Four estimates tested against bounds for atoms coupled to cavities on a wheel with seven spokes

The bonds ⟨ij⟩ are 1–2, 1–7, 1–8, 2–3, 2–8, 3–4, 3–8, 4–5, 4–8, 5–6, 5–8, 6–7, 6–8, 7–8. N bosonic excitations hop by −Σ t(bᵢ†bⱼ + bⱼ†bᵢ). On sites 1, 2, 3, 4, 5, 6 and 7 a two-level atom holds at most one, at energy δ, and elsewhere a cavity holds any number, at energy 0. On which side of the lowest eigenvalue E₀ do the usual estimates from three moments of a state φ fall?
  (a) N = 3; t = 2; δ = −1; φ is built from a configuration of lowest energy
  (b) N = 3; t = 1 on 1–2, 1–7, 2–3, 3–4, 4–5, 5–6, 6–7 and 2 elsewhere; δ = −2; φ is built from a configuration of lowest energy

Bounds are rounded outwards (lower ones down, upper ones up), while estimates and Ritz values are rounded to the nearest. Percentages come from the rounded numbers as printed.

(a) Use the symmetric wavefunction ψ of the N positions, labelled by the sites' occupations. A hop from a site with n bosons then carries a factor n. No off-diagonal element is positive, so by Perron–Frobenius some ground state is nonnegative and has every symmetry. Up to the site permutations (1 2 3 4 5 6 7) and (1 2)(3 7)(4 6), the amplitudes (with their weights) are ψ₁ on 11100000 (42), ψ₂ on 11010000 (84), ψ₃ on 11001000 (42), ψ₄ on 11000001 (42), ψ₅ on 10101000 (42), ψ₆ on 10100001 (42), ψ₇ on 10010001 (42), ψ₈ on 10000002 (21), ψ₉ on 00000003 (1). The weight w counts the configurations that share an amplitude, times N!/Π nᵢ!. H is symmetric for the squared norm Σ wψ², and ⟨H⟩ = Σ wψ(Hψ)/Σ wψ². On the amplitudes, H acts as
  (Hψ)₁ = −3ψ₁ − 4ψ₂ − 4ψ₄ − 2ψ₆
  (Hψ)₂ = −2ψ₁ − 5ψ₂ − 2ψ₃ − 2ψ₄ − 2ψ₅ − 2ψ₆ − 2ψ₇
  (Hψ)₃ = −4ψ₂ − 3ψ₃ − 2ψ₄ − 4ψ₅ − 4ψ₇
  (Hψ)₄ = −4ψ₁ − 4ψ₂ − 2ψ₃ − 2ψ₄ − 4ψ₆ − 4ψ₈
  (Hψ)₅ = −4ψ₂ − 4ψ₃ − 7ψ₅ − 4ψ₆ − 2ψ₇
  (Hψ)₆ = −2ψ₁ − 4ψ₂ − 4ψ₄ − 4ψ₅ − 2ψ₆ − 4ψ₇ − 4ψ₈
  (Hψ)₇ = −4ψ₂ − 4ψ₃ − 2ψ₅ − 4ψ₆ − 6ψ₇ − 4ψ₈
  (Hψ)₈ = −8ψ₄ − 8ψ₆ − 8ψ₇ − 5ψ₈ − 2ψ₉
  (Hψ)₉ = −42ψ₈

φ = (1, 0, 0, 0, 0, 0, 0, 0, 0) has Hφ = (−3, −2, 0, −4, 0, −2, 0, 0, 0) and H²φ = (37, 28, 16, 36, 16, 34, 16, 48, 0). Its means of H, H² and H³ are −126/42, 1554/42, −18270/42, so its energy is η = −3, with variance σ² = 28 and third central moment κ = −156. In the span of φ and Hφ, the Ritz values are η + y ± √(y² + σ²) with y = κ/(2σ²), here −81/14 ± √(1521/196 + 28) ≈ −11.766, 0.194, and φ's squared overlap with the lower state is p = [1 + y/√(y² + σ²)]/2 ≈ 0.267.

For any positive ψ, the lowest level is a weighted average of the entry-by-entry ratios Hψ/ψ, as the overlap of ψ with that nonnegative ground state shows. So the least ratio is a lower bound (Barta), while ⟨H⟩ is an upper bound. ψ = (6, 8, 9, 12, 11, 15, 16, 26, 50) gives Hψ = (−128, −178, −191, −262, −237, −334, −350, −574, −1092), with ratios of about −21.33, −22.25, −21.22, −21.83, −21.55, −22.27, −21.875, −22.08, −21.84. The least gives E₀ ≥ −334/15 ≥ −22.2667, and ⟨H⟩ = (−32256 − 119616 − 72198 − 132048 − 109494 − 210420 − 235200 − 313404 − 54600)/(1512 + 5376 + 3402 + 6048 + 5082 + 9450 + 10752 + 14196 + 2500) ≤ −21.9355.

Hence −22.2667 ≤ E₀ ≤ −21.9355, a gap of 1.7% of the trial energy's depth below the best unsymmetrized configuration (at −3). Numerically (uncertified) E₀ ≈ −21.9404, so the lower bound has 99% of the slack.

Set against that enclosure, the estimates from φ (with the Ritz values and p unrounded) are
  Weinstein, η − σ: −8.292, above E₀
  Temple, η − σ²/(β − η) with the upper Ritz value for β: −11.766, above E₀
  Davidson, which multiplies the lower Ritz value's gain on η by 2 − p: −18.190, above E₀
  connected moments, η − σ⁴/κ: 2.026, above E₀
Temple's formula has returned the lower Ritz value, an upper bound: it needs a β that is at most the second level. Weinstein's interval η ± σ always holds some level, but here not the lowest.

(b) Now
  (Hψ)₁ = −6ψ₁ − 2ψ₂ − 4ψ₄ − 2ψ₆
  (Hψ)₂ = −ψ₁ − 7ψ₂ − ψ₃ − 2ψ₄ − ψ₅ − 2ψ₆ − 2ψ₇
  (Hψ)₃ = −2ψ₂ − 6ψ₃ − 2ψ₄ − 2ψ₅ − 4ψ₇
  (Hψ)₄ = −4ψ₁ − 4ψ₂ − 2ψ₃ − 4ψ₄ − 2ψ₆ − 4ψ₈
  (Hψ)₅ = −2ψ₂ − 2ψ₃ − 8ψ₅ − 4ψ₆ − 2ψ₇
  (Hψ)₆ = −2ψ₁ − 4ψ₂ − 2ψ₄ − 4ψ₅ − 4ψ₆ − 2ψ₇ − 4ψ₈
  (Hψ)₇ = −4ψ₂ − 4ψ₃ − 2ψ₅ − 2ψ₆ − 6ψ₇ − 4ψ₈
  (Hψ)₈ = −8ψ₄ − 8ψ₆ − 8ψ₇ − 4ψ₈ − 2ψ₉
  (Hψ)₉ = −42ψ₈

φ = (1, 0, 0, 0, 0, 0, 0, 0, 0) has Hφ = (−6, −1, 0, −4, 0, −2, 0, 0, 0) and H²φ = (58, 25, 10, 48, 10, 32, 8, 48, 0). Its means of H, H² and H³ are −252/42, 2436/42, −27468/42, so η = −6, with σ² = 22 and κ = −42. The Ritz values are −153/22 ± √(441/484 + 22) ≈ −11.741, −2.168, and p ≈ 0.400.

ψ = (4, 5, 5, 8, 6, 9, 9, 16, 32) gives Hψ = (−84, −102, −104, −160, −122, −186, −188, −336, −672), with ratios of about −21, −20.4, −20.8, −20, −20.33, −20.67, −20.89, −21, −21. The least gives E₀ ≥ −21, and ⟨H⟩ = (−14112 − 42840 − 21840 − 53760 − 30744 − 70308 − 71064 − 112896 − 21504)/(672 + 2100 + 1050 + 2688 + 1512 + 3402 + 3402 + 5376 + 1024) ≤ −20.6853.

Hence −21 ≤ E₀ ≤ −20.6853, a gap of 2.1% of the trial energy's depth below the best unsymmetrized configuration (at −6). Numerically E₀ ≈ −20.6929, so the lower bound has 98% of the slack.

Set against that enclosure, the estimates from φ (with the Ritz values and p unrounded) are
  Weinstein: −10.690, above E₀
  Temple: −11.741, above E₀
  Davidson: −15.184, above E₀
  connected moments: 5.524, above E₀